The occupation of 11a′ in SiH₂F⁻ from energy bounds alone

SiH₂F⁻ has the mirror plane yz, with z pointing from Si to F and the SiH₂ bisector tilted by ω from −z towards +y. It has Si–H = 1.58 Å, Si–F = 1.72 Å, ∠HSiH = 90° and ω = 78°. Ĥ is the Coulomb Hamiltonian of 12 electrons (14 more are frozen) in 9 orbitals: 7a′² 8a′² 2a″² 9a′² 3a″² 10a′² of Hartree–Fock (RHF) in aug-cc-pVDZ, and the 3 virtual combinations closest to the STO-3G space. Its rounded integrals define a finite-basis problem, not the continuum one. Energies are in mEh, with totals counted from E(RHF) = −389.571 Eh. The Fock levels are 7a′ −509 (57% on F), 8a′ −417 (91% on F), 2a″ −415 (93% on F), 9a′ −358, 3a″ −213 (69% on H), 10a′ −80 (81% on Si), 11a′ 585 (84% on Si), 4a″ 612 (68% on Si) and 12a′ 722 (60% on Si). Percentages are uncertified weights of orbitals on sets of like atoms and, below, of vectors in excitations i → a of the RHF determinant (only the largest are listed).

ψ is the lowest of 1292 ¹A′ states (in Cs), and A is the occupation of 11a′, the number of electrons in that orbital. Operators are projected on these states. Enclose ⟨A⟩ in ψ from the concavity of the lowest energy of Ĥ + λA, using a sharp floor under the second level and these trial states, found anew at each λ in fixed orbitals: configuration interaction truncated by excitation rank. Bounds are rounded outwards. Widths are taken from the printed bounds; other table entries, intermediate steps and diagnostics use unrounded values.

As exceptions, the worked example's bounds on ⟨A⟩, its δ, each λ* and ratios quoted in the text come from the printed numbers. The Ritz bound U is rounded up, and Temple's L down.

The RHF value is 0. A's spectrum lies between A₋ = 0 and A₊ = 2. With ψ as a trial state, the lowest ¹A′ level of Ĥ + λA obeys E₀(λ) ≤ E₀(0) + λ⟨A⟩. So ⟨A⟩ is enclosed by a Ritz bound U ≥ E₀(0) and Temple's L = E − σ²/(β − E) ≤ E₀(±λ), where E and σ are a trial state's mean energy and spread. β is the second level (at λ = 0, 93% 10a′ → 11a′) rounded down, and is proved by an untimed Cholesky factorization after lifting the lowest state. λ is in mEh.

CISDT (394 functions) has U = −33.54. At λ = 1000, L = −28.267 − 30.396²/(489 + 28.267) ≈ −30.06, so ⟨A⟩ ≥ (−30.06 + 33.54)/1000 ≈ 0.003. At λ = −200, L = −37.030 − 39.860²/(147 + 37.030) ≈ −45.67, so ⟨A⟩ ≤ (−33.54 + 45.67)/200 ≈ 0.061.
λ | E | σ | β | L | ⟨A⟩
−1000 | −1196.12 | 146 | −1096 | −1409.37 | ≤ 1.376
−500 | −208.40 | 139 | −154 | −562.30 | ≤ 1.058
−200 | −37.03 | 39.9 | 147 | −45.67 | ≤ 0.061
−100 | −34.97 | 37.2 | 248 | −39.88 | ≤ 0.064
−50 | −34.20 | 36.3 | 298 | −38.18 | ≤ 0.093
0 | −33.55 | 35.6 | 348 | −36.87 | –
200 | −31.64 | 33.6 | 484 | −33.83 | ≥ −0.002
500 | −29.91 | 31.9 | 487 | −31.88 | ≥ 0.003
1000 | −28.27 | 30.4 | 489 | −30.06 | ≥ 0.003
2000 | −26.65 | 29.1 | 491 | −28.29 | ≥ 0.002
5000 | −24.99 | 27.8 | 493 | −26.49 | ≥ 0.001

Summed over excited states, the uncertified curvature −E₀″(0) is χ = 2×0.0492²/808 (62% 10a′² → 11a′²) + 2×0.0342²/943 (40% 3a″ 10a′ → 11a′ 4a″) + 2×0.0361²/1201 (10% 9a′² → 11a′²) + 2×0.0490²/1786 (12% 7a′² → 11a′²) + … ≈ 3.71×10⁻⁵. If the uncertainty δ = U − L(0) = 3.33 and χ stayed constant, ±λ would give a width of 2δ/λ + χλ, which is least, 0.031, at λ* = √(6.66/(3.71×10⁻⁵)) ≈ 420. At the two best λ, though, E − L is 1.8 and 8.6. Of the actual 0.058, rounding aside, about 72% comes from the errors of L, 23% from curvature and the rest from the error of U. Upper bounds E cannot replace L: doing so at λ = ±20 would claim [0.01182, 0.01251], and miss the true 0.01274.

For each trial space, trying round λ in a range set by λ*, the excitation gap and A's spread, and with the width in units of 0.0127, the distance from RHF's 0 to the uncertified true 0.0127:
trial | dimension | ms each | δ | λ* | best λ tried | lower | upper | width
RHF | 1 | <0.1 | 130 | 2600 | 5000, −200 | A₋ | 1.6 | 130
CISD | 102 | 0.7 | 5.6 | 550 | 1000, −200 | 0.002 | 0.090 | 6.9
CISDT | 394 | 9 | 3.3 | 420 | 1000, −200 | 0.003 | 0.061 | 4.6
CISDTQ | 879 | 75 | 0.057 | 55 | ±50 | 0.0109 | 0.0152 | 0.34
CISDTQ5 | 1197 | 450 | 0.014 | 27 | ±20 | 0.0117 | 0.0140 | 0.18

From CISDT to CISDTQ5, δ shrinks 240-fold and the width 25-fold. The largest changes of occupation from RHF are 3a″ −0.019, 10a′ −0.013, 11a′ +0.013, 4a″ +0.022 and 12a′ +0.019 (uncertified).

Varying Si–F, with new orbitals, CISDTQ5 gives:
Si–F | RHF value | β − U | δ | λ | lower | upper
1.50 Å | 0 | 445 | 0.0074 | ±20 | 0.0113 | 0.0128
1.72 Å | 0 | 382 | 0.014 | ±20 | 0.0117 | 0.0140
2.00 Å | 0 | 299 | 0.027 | ±20 | 0.0157 | 0.0199
2.30 Å | 0 | 240 | 0.040 | ±20 | 0.0178 | 0.0238
2.80 Å | 0 | 195 | 0.063 | 50, −20 | 0.0206 | 0.0300